Ground-state phase diagram of the Ising model on the simple cubic lattice

The infinite simple cubic lattice consists of the integer points (x, y, z), with metric R² = x² + y² + z². Each site has a spin σ = ±1, and H = Σ J σᵢσⱼ, counting each pair once, with couplings labelled by symmetry class.

class | R² | example | pairs per site
1 | 1 | (0,0,0) to (1,0,0) | 3
3 | 3 | (0,0,0) to (1,1,1) | 4
4 | 4 | (0,0,0) to (2,0,0) | 3

Bound the ground-state energy per site, E₀, for all real J₁, J₃ and J₄.

With spatial averages C = ⟨σᵢσⱼ⟩, the energy per site is E = 3J₁C₁ + 4J₃C₃ + 3J₄C₄. An inequality that holds in every state of a small cluster can be averaged over all the cluster's symmetry images. That makes it a linear constraint on these moments in any configuration, periodic or not. Below, a, b, c, … are the values on a cluster's sites, in order, and brackets give the classes of their pairs.

On the straight row a (0,0,0), b (1,0,0), c (2,0,0) [ab, bc in class 1; ac in 4], ⟨(a−b+c)²⟩ = 3 − 4C₁ + 2C₄ ≥ 1, as the sum is odd, so L₁ = 1 − 2C₁ + C₄ ≥ 0.
On the triangle a (0,0,0), b (2,0,0), c (1,1,1) [ac, bc in 3; ab in 4], (a+b−c)² ≥ 1 gives L₂ = 1 − 2C₃ + C₄ ≥ 0.
On the sites of L₂, (a+b+c)² ≥ 1 gives L₃ = 1 + 2C₃ + C₄ ≥ 0.
On the sites of L₁, (a+b+c)² ≥ 1 gives L₄ = 1 + 2C₁ + C₄ ≥ 0.
On the tetrahedron a (1,1,0), b (1,0,0), c (0,0,0), d (0,0,1) [ab, bc, cd in 1; da in 3], one of a = b, b = c, c = d, d ≠ a must fail. Their failure rates obey 3(1 − C₁)/2 + (1 + C₃)/2 ≥ 1, or L₅ = 2 − 3C₁ + C₃ ≥ 0.
On the tetrahedron a (1,1,0), b (0,0,1), c (0,0,0), d (1,0,0) [bc, cd, da in 1; ab in 3], one of a = b, b ≠ c, c ≠ d, d ≠ a must fail. Their failure rates obey (1 − C₃)/2 + 3(1 + C₁)/2 ≥ 1, or L₆ = 2 + 3C₁ − C₃ ≥ 0.
On a (−1,0,0), b (0,0,0), c (1,0,0), d (0,−1,1), e (0,1,1) [ab, bc in 1; bd, be in a further class 2, with R² = 2; ad, ae, cd, ce in 3; ac, de in 4], ⟨(a−b+c+d+e)²⟩ = 5 − 4C₁ + 8C₃ + 4C₄ − 4C₂ ≥ 1, so 1 − C₁ + 2C₃ + C₄ − C₂ ≥ 0. On the centred octahedron a (0,0,−1), b (0,−1,0), c (−1,0,0), d (0,0,0), e (1,0,0), f (0,1,0), g (0,0,1) [ad, bd, cd, de, df, dg in 1; ab, ac, ae, af, bc, be, bg, cf, cg, ef, eg, fg in 2; ag, bf, ce in 4], ⟨(a+b+c−d+e+f+g)²⟩ = 7 − 12C₁ + 6C₄ + 24C₂ ≥ 1, so 1 − 2C₁ + C₄ + 4C₂ ≥ 0. Adding these two with weights 4 and 1 cancels C₂ and leaves L₇ = 5 − 6C₁ + 8C₃ + 5C₄ ≥ 0.
On a (−1,0,0), b (0,0,0), c (1,0,0), d (0,−1,1), e (0,1,1) [ab, bc in 1; bd, be in 2; ad, ae, cd, ce in 3; ac, de in 4], ⟨(a+b+c−d−e)²⟩ = 5 + 4C₁ − 8C₃ + 4C₄ − 4C₂ ≥ 1, so 1 + C₁ − 2C₃ + C₄ − C₂ ≥ 0. On the centred octahedron a (0,0,−1), b (0,−1,0), c (−1,0,0), d (0,0,0), e (1,0,0), f (0,1,0), g (0,0,1) [ad, bd, cd, de, df, dg in 1; ab, ac, ae, af, bc, be, bg, cf, cg, ef, eg, fg in 2; ag, bf, ce in 4], ⟨(a+b+c+d+e+f+g)²⟩ = 7 + 12C₁ + 6C₄ + 24C₂ ≥ 1, so 1 + 2C₁ + C₄ + 4C₂ ≥ 0. Adding these two with weights 4 and 1 cancels C₂ and leaves L₈ = 5 + 6C₁ − 8C₃ + 5C₄ ≥ 0.
On a (0,0,−1), b (−1,−1,0), c (0,−1,0), d (1,−1,0), e (−1,0,0), f (0,0,0), g (1,0,0), k (−1,1,0), l (0,1,0), m (1,1,0), o (0,−1,1), p (−1,0,1), r (0,0,1), s (1,0,1), t (0,1,1), add these lines, whose means follow the arrows:
  −2(co + ep + gs + lt + or + pr + rs + rt) − 7(bc + be + cd + dg + ek + gm + kl + lm) − 10(cf + ef + fg + fl) − 16(af + fr) → −144C₁
  8(ab + ad + ak + am + br + dr + kr + mr) + 2(cp + cs + eo + et + go + gt + lp + ls) → 80C₃
  16ar + 7(bd + bk + dm + km) + 2(ot + ps) → 48C₄
  2(ce + cg + el + gl) − 2(bf + df + fk + fm) → 0, in class 2
  bg + bl + ck + cm + de + dl + em + gk − 2(ct + es + gp + lo) → 0, in a further class 5, with R² = 5
Over 2¹⁵ states the least sum is −80, so L₉ = 5 − 9C₁ + 5C₃ + 3C₄ ≥ 0.
On the sites of L₉, add:
  16(af + fr) + 10(cf + ef + fg + fl) + 7(bc + be + cd + dg + ek + gm + kl + lm) + 2(co + ep + gs + lt + or + pr + rs + rt) → 144C₁
  −2(cp + cs + eo + et + go + gt + lp + ls) − 8(ab + ad + ak + am + br + dr + kr + mr) → −80C₃
  16ar + 7(bd + bk + dm + km) + 2(ot + ps) → 48C₄
  2(ce + cg + el + gl) − 2(bf + df + fk + fm) → 0, in class 2
  2(ct + es + gp + lo) − (bg + bl + ck + cm + de + dl + em + gk) → 0, in class 5
Over 2¹⁵ states the least sum is −80, so L₁₀ = 5 + 9C₁ − 5C₃ + 3C₄ ≥ 0.
On the sites of L₉, add:
  −(bc + be + cd + dg + ek + gm + kl + lm) − 2(af + fr) − 3(cf + ef + fg + fl) → −24C₁
  ab + ad + ak + am + br + cp + cs + dr + eo + et + go + gt + kr + lp + ls + mr → 16C₃
  2ar + bd + bk + cl + dm + eg + km + ot + ps → 10C₄
  ce + cg + el + gl − (fo + fp + fs + ft) → 0, in class 2
Over 2¹⁵ states the least sum is −14, so L₁₁ = 7 − 12C₁ + 8C₃ + 5C₄ ≥ 0.
On the sites of L₉, add:
  3(cf + ef + fg + fl) + 2(af + fr) + bc + be + cd + dg + ek + gm + kl + lm → 24C₁
  −(ab + ad + ak + am + br + cp + cs + dr + eo + et + go + gt + kr + lp + ls + mr) → −16C₃
  2ar + bd + bk + cl + dm + eg + km + ot + ps → 10C₄
  ce + cg + el + gl − (fo + fp + fs + ft) → 0, in class 2
Over 2¹⁵ states the least sum is −14, so L₁₂ = 7 + 12C₁ − 8C₃ + 5C₄ ≥ 0.

These, with the obvious 1 − C₄ ≥ 0, enclose a polytope with 11 vertices. As E is linear, its least value at a vertex bounds E₀ from below.

vertex | k with Lₖ = 0 | C₁ | C₃ | C₄ | E
I | 1, 2, 5 | 1 | 1 | 1 | 3J₁ + 4J₃ + 3J₄
II | 3, 5, 7, 9, 11 | 1/3 | −1 | 1 | J₁ − 4J₃ + 3J₄
III | 2, 6, 8, 10, 12 | −1/3 | 1 | 1 | 4J₃ + 3J₄ − J₁
IV | 3, 4, 6 | −1 | −1 | 1 | 3J₄ − 3J₁ − 4J₃
V | 1, 5, 9 | 2/3 | 0 | 1/3 | 2J₁ + J₄
VI | 1, 2, 3, 4, 7, 8 | 0 | 0 | −1 | −3J₄
VII | 4, 6, 10 | −2/3 | 0 | 1/3 | J₄ − 2J₁
VIII | 1, 7, 11 | 1/3 | −1/6 | −1/3 | (3J₁ − 2J₃ − 3J₄)/3
IX | 4, 8, 12 | −1/3 | 1/6 | −1/3 | (2J₃ − 3J₁ − 3J₄)/3
X | 1, 9, 11 | 3/7 | −1/7 | −1/7 | (9J₁ − 4J₃ − 3J₄)/7
XI | 4, 10, 12 | −3/7 | 1/7 | −1/7 | (4J₃ − 9J₁ − 3J₄)/7

Periodic structures realize these:
I: σ = +1 everywhere.
II: σ = −1 only where z ≡ 0 mod 2 (2-site cell).
III: σ = −1 only where y + z ≡ 0 mod 2 (2-site cell).
IV: σ = −1 only where x + y + z ≡ 0 mod 2 (2-site cell, rock-salt order).
V: σ = −1 only where z ≡ 0, 1 mod 4 (4-site cell).
VI: σ = −1 only where x + y − z ≡ 0, 1 mod 4 (4-site cell).
VII: σ = −1 only where 2x + 2y + z ≡ 0, 1 mod 4 (4-site cell).
VIII: σ = −1 only at (0,0,−1), (−1,0,0), (0,0,0), (0,3,0), (−1,0,1), (0,0,1), (0,1,1), (1,1,1), (0,2,1), (0,3,1), (0,1,2), (0,1,3), with periods (2,0,−2), (1,2,2), (1,−2,2) (24-site cell).
IX: σ = −1 only at (0,0,0), (1,1,0), (1,2,0), (0,3,0), (0,1,1), (1,1,1), (0,2,1), (1,3,1), (0,0,2), (0,2,2), (0,0,3), (0,3,3), with periods (1,0,2), (2,0,−2), (0,4,0) (24-site cell).

No structure was found for X or XI, so the bounds do not meet everywhere. At J₁ = 92, J₃ = −39, J₄ = 36, for example, XI and IX give −156 ≤ E₀ ≤ −154, a gap of 0.39% of the range of the realized vertices' energies, −154 to 356. A realized vertex is a ground state wherever no adjacent vertex (in brackets) is lower, for example:
III: J₁ ≥ 0 (I), J₁ + 4J₃ ≤ 0 (IV), J₁ ≥ 4J₃ + 6J₄ (VI), J₁ + 4J₃ + 2J₄ ≤ 0 (VII), 5J₃ + 6J₄ ≤ 0 (IX), J₁ + 12J₃ + 12J₄ ≤ 0 (XI).
IV: J₁ ≥ 0 (II), J₁ + 4J₃ ≥ 0 (III), 3J₁ + 4J₃ ≥ 6J₄ (VI), J₁ + 4J₃ ≥ 2J₄ (VII).
V: J₁ + 4J₃ + 2J₄ ≥ 0 (I), 2J₄ ≥ J₁ + 4J₃ (II), 5J₁ + 4J₃ + 10J₄ ≤ 0 (X).
VI: 3J₁ + 4J₃ + 6J₄ ≥ 0 (I), J₁ + 6J₄ ≥ 4J₃ (II), 4J₃ + 6J₄ ≥ J₁ (III), 6J₄ ≥ 3J₁ + 4J₃ (IV), 3J₁ + 6J₄ ≥ 2J₃ (VIII), 2J₃ + 6J₄ ≥ 3J₁ (IX).
VII: J₁ + 4J₃ + 2J₄ ≥ 0 (III), 2J₄ ≥ J₁ + 4J₃ (IV), 5J₁ + 4J₃ ≥ 10J₄ (XI).
VIII: 6J₄ ≥ 5J₃ (II), 2J₃ ≥ 3J₁ + 6J₄ (VI), 3J₁ + J₃ + 6J₄ ≥ 0 (X).
IX: 5J₃ + 6J₄ ≥ 0 (III), 3J₁ ≥ 2J₃ + 6J₄ (VI), 6J₄ ≥ 3J₁ + J₃ (XI).

The last table starts from the box in which each moment has its own range, and admits the Lₖ by cluster size. It counts the region's vertices and those that a structure realizes. The searches whose results were kept took 4 s.

inequalities | vertices | realized | relative volume
none | 8 | 2 | 3.76
up to 3 sites | 5 | 3 | 1.25
up to 4 sites | 7 | 5 | 1.04
up to 7 sites | 7 | 5 | 1.01
up to 15 sites | 11 | 9 | 1.00